Weighted clusters for the spin-1/2 Heisenberg model on the Cairo pentagonal lattice, J = (1, −1)

Spins 1/2 sit on the infinite Cairo pentagonal lattice (the dual of the tiling 3².4.3.4). Its 2D cell has six sites (A1, A2, B1 to B4), and B2(0,−1) is B2 shifted by (0,−1) cells. Each cell's ten bonds form two symmetry classes:
class 1, J₁ = 1: A1–B1, A1–B2(0,−1), A1–B3, A1–B4, A2–B1(1,0), A2–B2, A2–B3, A2–B4(1,1) (making a connected net)
class 2, J₂ = −1: B1–B2, B3–B4(1,0) (making dimers)
H = Σ J Sᵢ·Sⱼ counts each bond once, with ħ = 1. Bound the ground-state energy per site, e.

Bounds are rounded outwards (lower ones down, upper ones up). Unless stated otherwise, gaps and percentages come from the printed numbers.

Let c₁, c₂ be the means of ⟨S·S⟩ over each class. Then e = (4/3)c₁ − (1/3)c₂. Adding angular momenta shows −c₂ ≥ −1/4 on a bond and 4c₁ ≥ −3/2 on a four-arm star (A1, B1, B3, B4, B2(0,−1)). Multiplying by 1/3 and 1/3 and summing gives e ≥ −0.5834.

Any state bounds e from above. These repeat a unit along the given cell vectors, perhaps with commuting or disjoint gates on top, so that interval arithmetic can evaluate them on the infinite lattice.
optimized unit | repeated by | e ≤
six unentangled spins | (1,0) (0,1) | −0.4166
six spins with 10 commuting gates exp(−iθSᶻSᶻ), one a bond, in local axes | (1,0) (0,1) | −0.5275
two 12-site clusters | (2,0) (0,2) | −0.5108
one 16-site and one 8-site cluster joined by four 4-site, two 3-site and one 2-site gate | (2,−2) (1,1) | −0.5377

For Anderson's cluster bound, spread one cell's total couplings, 8 for c₁ and −2 for c₂, over the matching terms in a cluster, to make an operator W. Averaged over its symmetry copies, ⟨W⟩ = 6e in the ground state, so e ≥ λ/6 for its lowest eigenvalue λ. The weights can be tuned, and other terms added with weights that cancel over equivalent places, since neither changes that average. These are six of 50 clusters tried with tuned weights, each the best trade-off of bound and simplicity in its size range, except V, picked as a weaker contrast:
I, A1 with three of its four neighbours and one further site: A1, B1, B2(0,−1), B3, B1(0,−1)
II, A1 with its four neighbours and three further sites: A1, B1, B2(0,−1), B3, B4, B1(0,−1), A2(−1,−1), B3(−1,0)
III, B1 with two of its three neighbours and eight further sites: B1, A1, A2(−1,0), B4, B3(−1,0), B3, B4(0,1), A2, A1(0,1), B2(−1,0), B2(0,−1)
IV, B1 with two of its three neighbours and ten further sites: B1, A1, A2(−1,0), B4, B3(−1,0), B3, B4(0,1), A2, A1(0,1), B2(−1,0), B2(0,−1), A1(−1,0), A2(−1,−1)
V, A1 with its four neighbours and eight further sites: A1, B1, B3, B4, B2(0,−1), B2, B1(0,−1), B3(−1,0), B4(1,0), A2, A2(−1,0), A2(0,−1), A2(−1,−1)
VI, a class-2 bond with its four neighbours and ten further sites: B1, B2, A1, A2, A1(0,1), A2(−1,0), B3, B4(0,1), B4, B3(−1,0), B3(0,1), B4(1,1), B1(1,0), B1(0,1), B2(−1,0), B2(0,−1)

The table has certified lower bounds on e, with the number of free weights in brackets. The gap is from a row's best bound to the best trial state's energy, relative to that energy's magnitude, 0.5377.
cluster | sites | bonds by class | equal weights | tuned weights | added pair terms | added four-site terms | gap | seconds
I | 5 | 3+1 | −0.6291 | −0.6277 (2) | −0.6277 (3) | none free | 17% | <0.1
II | 8 | 6+2 | −0.6054 | −0.5746 (6) | −0.5637 (18) | −0.5634 (78) | 4.8% | 0.7
III | 11 | 10+1 | −0.6266 | −0.5673 (4) | −0.5584 (14) | −0.5570 (64) | 3.6% | 6
IV | 13 | 12+1 | −0.6444 | −0.5663 (5) | −0.5525 (24) | not run | 2.8% | 4
V | 13 | 12+4 | −0.6349 | −0.5695 (2) | −0.5565 (6) | not run | 3.5% | 2
VI | 16 | 16+3 | −0.5606 | −0.5552 (4) | −0.5488 (17) | not run | 2.1% | 25
On VI, tuned weights close 24% of the gap from −0.5606 and added pair terms 28%.

Number the sites of VI from 1 to 16. Each row's terms share its weight evenly.
for | terms | equal weight | mean in a ground state of that W | tuned weight
c₁ | 1–3, 1–6, 2–4, 2–5 | 2 | −0.325 | 2.9
c₁ | 3–7, 4–7, 5–8, 6–8 | 2 | −0.350 | 1.9
c₁ | 3–9, 4–12, 5–11, 6–10 | 2 | −0.364 | 1.6
c₁ | 3–16, 4–13, 5–14, 6–15 | 2 | −0.417 | 1.6
c₂ | 1–2 | −2/3 | 0.219 | −1.9
c₂ | 9–10, 11–12 | −4/3 | 0.229 | −0.1
Equal weights let c₁ be −0.417 on 3–16 but −0.325 on the equivalent 1–3. Tuning gives these two terms the weights 0.40 and 0.73, and both means become −0.361 in a mixture of the tuned W's lowest states. For total Sᶻ = 2, 3, 4, 5, 6, W's lowest levels are −3.3308, −3.3308, −3.3308, −2.4093, −1.3205, and no other sector goes below the least of them. With these rounded weights, interval Cholesky factorization proves W ≥ −3.3309, so e ≥ −0.5552.

That optimum still tells apart operators that the lattice makes equivalent. Added terms equalize the sets (a), (b) and (c) in turn, each the best of up to four tried, using five of the 13 further free weights.
set | added terms | mean just before its turn | weight
(a) | S·S on 1–7, 1–8, 2–7, 2–8 | 0.226 | −1.04
(a) | S·S on 1–9, 1–10, 2–11, 2–12 | 0.228 | 0.65
(a) | S·S on 7–13, 7–16, 8–14, 8–15 | 0.233 | −0.15
(a) | S·S on 9–16, 10–15, 11–14, 12–13 | 0.250 | 0.54
(b) | S·S on 1–4, 1–5, 2–3, 2–6 | −0.225 | −0.61
(b) | S·S on 3–10, 4–11, 5–12, 6–9 | −0.192 | 0.61
(c) | S·S on 1–11, 1–12, 2–9, 2–10 | 0.204 | −0.37
(c) | S·S on 9–15, 10–16, 11–13, 12–14 | 0.225 | 0.37
The six earlier weights are now 2.88, 2.01, 1.56, 1.55, −2.2, 0.2. With this rounding, W ≥ −3.2986, so e ≥ −0.5498, a gain of 0.0054. With unrounded weights, the three steps bring 56%, 32% and 11% of the gain (99% in all, owing to rounding). The table's −0.5488 comes from a separate certificate, with all 17 free weights tuned to seven decimals.

The best lower bound is the table's entry for VI with added pair terms, whose certificate isn't printed. So −0.5488 ≤ e ≤ −0.5377, which is 0.1211 to 0.1322 below the unentangled state's −0.4166. Quantum Monte Carlo on 864 sites at temperature 1/40 gives an uncertified −0.5416 ± 0.0001, 65% of the way from the lower bound to the upper.
uncertified mean | optimum of cluster VI | best trial state | difference × coefficient in e
c₁ | −0.3565 | −0.3524 | 0.0055
c₂ | 0.2201 | 0.2034 | 0.0056
The last column adds up to 0.0111, which is cluster VI's gap.

Retuning cluster IV, without added terms, at other values of J₂ gives these bounds, beside its uncertified means:
J₂ | e ≥ | c₁ | c₂
−1.75 | −0.6249 | −0.36 | 0.24
−1.5 | −0.6052 | −0.37 | 0.24
−1.25 | −0.5857 | −0.37 | 0.23
−0.75 | −0.5472 | −0.37 | 0.23
−0.5 | −0.5283 | −0.37 | 0.22
0 | −0.4920 | −0.37 | 0.21
Used as a trial state at another J₂, the original ground state has energy e + ((1/3)c₂)(J₂ + 1), which can't be below that row's bound. Since e ≤ −0.5377, J₂ = 0 gives c₂ ≥ (−0.4920 + 0.5377)/(1/3) ≥ 0.137.